Sturmian bounds for H₆⁵⁺ as a piece of the simple cubic lattice

Nuclei 1–6, each of charge 1, are fixed at (0,0,1), (0,1,0), (0,1,1), (1,1,1), (2,1,1) and (2,2,1), in units of 2.5. An electron in ℝ³, at distances r₁, …, r₆ from them, has H = −½Δ − 1/r₁ − … − 1/r₆ in atomic units. We enclose its ground energy E.

Bounds are rounded outwards (lower ones down, upper ones up), and the ratios Mv/v up for E's lower bound and down for its upper one. Gaps and percentages of −E come from the printed bounds.

The point group is C₁, and no two sites are equivalent. The table gives the distances Rᵢⱼ, the potential of the other charges Zⱼ, and ⟨H⟩ (rounded up) in each nucleus's own 1s orbital. Distances, overlaps and matrices are shown rounded, but used unrounded.
site | to 1 | to 2 | to 3 | to 4 | to 5 | to 6 | Σ Zⱼ/Rᵢⱼ | 1s energy
1 | 0 | 3.54 | 2.5 | 3.54 | 5.59 | 7.07 | 1.29 | −1.77
2 | 3.54 | 0 | 2.5 | 3.54 | 5.59 | 6.12 | 1.31 | −1.79
3 | 2.5 | 2.5 | 0 | 2.5 | 5 | 5.59 | 1.58 | −2.05
4 | 3.54 | 3.54 | 2.5 | 0 | 2.5 | 3.54 | 1.65 | −2.12
5 | 5.59 | 5.59 | 5 | 2.5 | 0 | 2.5 | 1.36 | −1.83
6 | 7.07 | 6.12 | 5.59 | 3.54 | 2.5 | 0 | 1.17 | −1.65
Site 4 gives E ≤ −2.12, and merging all 6 units of charge gives E ≥ −18.

In the inner product of −½Δ + k²/2, k/rᵢ = Σₙ Pᵢₙ/n, where Pᵢₙ projects on the n² Sturmians of shell n about site i (hydrogen orbitals, all with exponent k). So H ≥ −k²/2 exactly when K = Σ ZᵢPᵢₙ/n is at most k (Birman–Schwinger). Past shell N, replacing 1/n by 1/(N+1) raises K and gives a lower bound on E, while replacing it by 0 gives an upper bound. As Σₙ Pᵢₙ = 1, either leaves a finite matrix.

For N = 1, K ≤ 3 + ½Σ ZᵢPᵢ₁, and that sum's nonzero eigenvalues are those of Mᵢⱼ = S(Rᵢⱼ)Zⱼ, with the overlap S(R) = (1+kR)e^(−kR). For a positive v, the top one lies between the least and greatest (Mv)ᵢ/vᵢ (Collatz–Wielandt). At k = 3.55, S(2.5) = 0.0014 and the rest are under 0.0005. With v = 1 the greatest ratio is 1.005. So K ≤ 3 + 1.005/2 ≤ 3.55, and E ≥ −6.30125.
For the upper bound, K ≥ Σ ZᵢPᵢ₁. At k = 1.33, S(2.5) = 0.156, S(3.54) = 0.052, S(5) = 0.0099, S(5.59) = 0.0050, S(6.12) = 0.0027 and S(7.07) = 0.00086. Here are M and a v:
M | 1 | 2 | 3 | 4 | 5 | 6 | v | Mv/v
1 | 1 | 0.052 | 0.156 | 0.052 | 0.005 | 0.001 | 2 | 1.368
2 | 0.052 | 1 | 0.156 | 0.052 | 0.005 | 0.003 | 2 | 1.369
3 | 0.156 | 0.156 | 1 | 0.156 | 0.010 | 0.005 | 3 | 1.371
4 | 0.052 | 0.052 | 0.156 | 1 | 0.156 | 0.052 | 3 | 1.345
5 | 0.005 | 0.005 | 0.010 | 0.156 | 1 | 0.156 | 2 | 1.335
6 | 0.001 | 0.003 | 0.005 | 0.052 | 0.156 | 1 | 1 | 1.488
So K reaches 1.335 ≥ 1.33, and E ≤ −0.88445.

More shells, with k tuned, give these bounds in interval arithmetic.
N | functions | tail 6/(N+1) | lower | upper | gap/(−E) | time
1 | 6 | 3 | −6.14 | −0.91 | 235% | 30 ms
2 | 30 | 2 | −3.60 | −1.26 | 105% | 20 ms
3 | 84 | 3/2 | −2.71 | −1.62 | 49% | 30 ms
4 | 180 | 6/5 | −2.43 | −1.88 | 25% | 50 ms
6 | 546 | 6/7 | −2.28 | −2.15 | 5.8% | 0.2 s
8 | 1224 | 2/3 | −2.256 | −2.217 | 1.8% | 1.2 s
9 | 1710 | 3/5 | −2.251 | −2.225 | 1.2% | 3.1 s
From N = 6 to 9 the gap falls like N^−4.0. The upper bound passes site 4's −2.12 by N = 6. An uncertified Ritz calculation in 294 Gaussians gives −2.242.

A cut only misprices the weight beyond it. Here, uncertified, are the N = 9 trial state's weights ⟨Pᵢₙ⟩ in percent, the Gaussians' ⟨1/rᵢ⟩ = −∂E/∂Zᵢ, and the same derivative of the N = 2 lower bound.
site | n=1 | 2 | 3 | 4 | 5 | 6 | 7 | 8 | n>8 | ⟨1/rᵢ⟩ | at N=2
1 | 3.4 | 9.4 | 22.6 | 30.4 | 19.1 | 7.2 | 3.6 | 1.5 | 2.8 | 0.379 | 1.06
2 | 4.0 | 10.3 | 23.3 | 30.0 | 18.3 | 6.8 | 3.3 | 1.3 | 2.7 | 0.389 | 1.06
3 | 24.1 | 27.4 | 23.3 | 14.0 | 6.8 | 2.2 | 0.7 | 0.4 | 1.1 | 0.682 | 1.51
4 | 33.6 | 27.4 | 20.5 | 12.9 | 3.6 | 0.4 | 0.5 | 0.3 | 0.8 | 0.748 | 1.32
5 | 2.4 | 6.0 | 14.0 | 22.1 | 22.3 | 15.7 | 9.3 | 3.7 | 4.5 | 0.316 | 1.06
6 | 0.3 | 1.3 | 5.2 | 13.2 | 21.5 | 23.3 | 17.2 | 9.1 | 8.9 | 0.235 | 0.922
So ⟨−½Δ⟩ ≈ −2.242 + 0.379 + 0.389 + 0.682 + 0.748 + 0.316 + 0.235 ≈ 0.51. Cutting only some sites from 6 shells to 2 drops the lower bound from −2.279 to −2.520 for {6} (11% of −E), −2.490 for {5} (9.5%), −2.430 for {1} (6.8%), −2.427 for {2} (6.7%), −2.360 for {3} (3.6%) and −2.347 for {4} (3.1%).

Taking one nucleus away, with the others fixed, releases its repulsion less the rise in E:
removed | N | new E | repulsion lost | net energy released
1 | 10 | [−1.931, −1.916] | [1.285, 1.286] | [0.950, 0.992]
2 | 12 | [−1.9229, −1.9138] | [1.307, 1.308] | [0.969, 1.006]
3 | 8 | [−1.837, −1.801] | [1.578, 1.579] | [1.128, 1.191]
4 | 8 | [−1.782, −1.733] | [1.648, 1.649] | [1.130, 1.206]
5 | 8 | [−1.994, −1.960] | [1.357, 1.358] | [1.066, 1.127]
6 | 10 | [−2.031, −2.018] | [1.166, 1.167] | [0.933, 0.973]
These bounds don't decide whether losing 3 or 4 releases most.